¹³⁵I in the g7/2–d5/2–d3/2–h11/2–s1/2 shell model with a quadrupole force, spin 1/2

¹³⁵I is modelled as three protons outside an inert ¹³²Sn core, in the finite basis of the orbits 0g7/2, 1d5/2, 1d3/2, 0h11/2 and 2s1/2 at ε = 0, 1, 2.4, 2.8 and 3 MeV. They interact only through the force −0.03 MeV·(r₁r₂/b²)² P₂(cos θ₁₂) between distinct nucleons, for oscillator orbitals of length b. Bound E, the lowest of the 20 levels with spin I = 1/2 and either parity.

Bounds are rounded outwards (lower ones down, upper ones up). Gaps come from the printed numbers.

Some diagonal elements of the interaction V, in MeV:
g7/2–g7/2, J = 0, 2, 4, 6: −0.216, −0.101, 0.072, 0.072
g7/2–d5/2, J = 1…6: −0.183, −0.092, 0.034, 0.093, 0.097, −0.078
g7/2–d3/2, J = 2…5: −0.134, 0.063, 0.053, 0.078
d5/2–d5/2, J = 0, 2, 4: −0.207, −0.021, 0.104
d5/2–d3/2, J = 1…4: −0.130, −0.014, 0.148, −0.030
d3/2–d3/2, J = 0, 2: −0.181, 0.109
Between J = 0 pairs in g7/2, d5/2, d3/2, h11/2, s1/2, V ≈ [−0.216, −0.018, −0.196, 0, 0; −0.018, −0.207, −0.064, 0, −0.291; −0.196, −0.064, −0.181, 0, −0.238; 0, 0, 0, −0.310, 0; 0, −0.291, −0.238, 0, 0].

Average over all determinants of (g7/2)³. Pair counts times means of the unrounded V are 3·0.031 for g7/2–g7/2. With Σε = 0, this centroid, taken without regard to spin, is 0.09.

H is the sum over 3 pairs of V + (ε₁ + ε₂)/2, whose lowest eigenvalues are at least −0.233 (J = 0⁺), −0.120 (J = 2⁺), 0.041 (J = 4⁺) and 0.063 (J = 6⁺). So E ≥ 3·(−0.233) ≥ −0.70. By Sasaki's bound one pair state holds at most (3 − 1)/2 = one pair, so filling the multiplets gives E ≥ 1·(−0.233) + 2·(−0.120) ≥ −0.48.

Minimizing ⟨H⟩ over two-body density matrices that obey necessary conditions gives a lower bound. Coupled to good angular momentum, the matrix has 160 entries, with ⟨I²⟩ = 3/4. D, Q and G require ⟨O†O⟩ ≥ 0 for O = aa, a†a† and a†a, and T1 and T2 require ⟨O†O + OO†⟩ ≥ 0 for a†a†a† and a†a†a, in blocks labelled by the rank and parity of O. Where a row's optimum clearly violates a block not yet imposed, one is named.
conditions | blocks, largest size | E ≥ | gap | violated eigenvalue | time
D | 17, 9 | −0.37 | 236% | G(3⁺): −0.23 | 50 ms
DQ | 34, 9 | −0.37 | 236% | G(3⁺): −0.23 | 80 ms
DG | 37, 14 | −0.27 | 218% | T2(1/2⁺): −0.11 | 0.2 s
DQG | 54, 14 | −0.27 | 218% | T2(1/2⁺): −0.11 | 0.2 s
+T1 | 81, 37 | −0.27 | 218% | T2(1/2⁺): −0.11 | 1 s
+T2 | 112, 118 | −0.25 | 214% | – | 22 s
From above, diagonalization in the better parity sector (245 states, 70 ms) gives 0.97. So −0.25 ≤ E ≤ 0.97 MeV, with the lower bound from the +T2 row, whose own certificate isn't printed. Gaps to that upper bound are shares of 0.569 MeV, the depth of V's lowest eigenvalue.

In the trial state, the DQG certificate's squares make up its gap of 1.24 MeV (D 52%, G 48%). Of its 20 G blocks, these matter most. Listed, from unrounded values, are the lowest eigenvalue at the DQ optimum, the MeV lost if the block is dropped, and its squares' value in the trial state.
block | eigenvalue | loss | value
(3⁺) | −0.23 | 0.018 | 0.18
(1⁺) | −0.02 | 0.0052 | 0.29

The orbits' occupations (uncertified), and the number of pairs in the fullest J = 0 state:
optimum | g7/2 | d5/2 | d3/2 | h11/2 | s1/2 | pairs
DQ | 2.97 | 0.02 | 0.01 | <0.001 | <0.001 | 1.86
DQG | 2.98 | 0.01 | 0.01 | <0.001 | <0.001 | 1.03
+T1 | 2.98 | 0.01 | 0.01 | <0.001 | <0.001 | 1.03
+T2 | 2.98 | 0.01 | 0.01 | <0.001 | <0.001 | 1.22
diagonalization | 1.98 | 0.97 | 0.02 | 0 | 0.03 | 0.03

The lowest level of each of these spins, with the same H, has these two lower bounds and upper bound:
I | DQG | +T2 | E ≤
1/2 | −0.27 | −0.25 | 0.97
3/2 | −0.26 | −0.24 | 0.05
5/2 | −0.23 | −0.20 | −0.13
7/2 | −0.19 | −0.15 | −0.10
9/2 | −0.13 | −0.09 | 0.15
11/2 | −0.07 | −0.02 | 0.05
13/2 | 0.02 | 0.08 | 1.00
These figures can't order I = 1/2, 3/2 or 7/2 against I = 5/2. Above the I = 5/2 level, I = 11/2 lies at 0.11 to 0.25, I = 9/2 lies at 0.04 to 0.35 and I = 13/2 lies at 0.21 to 1.20 MeV.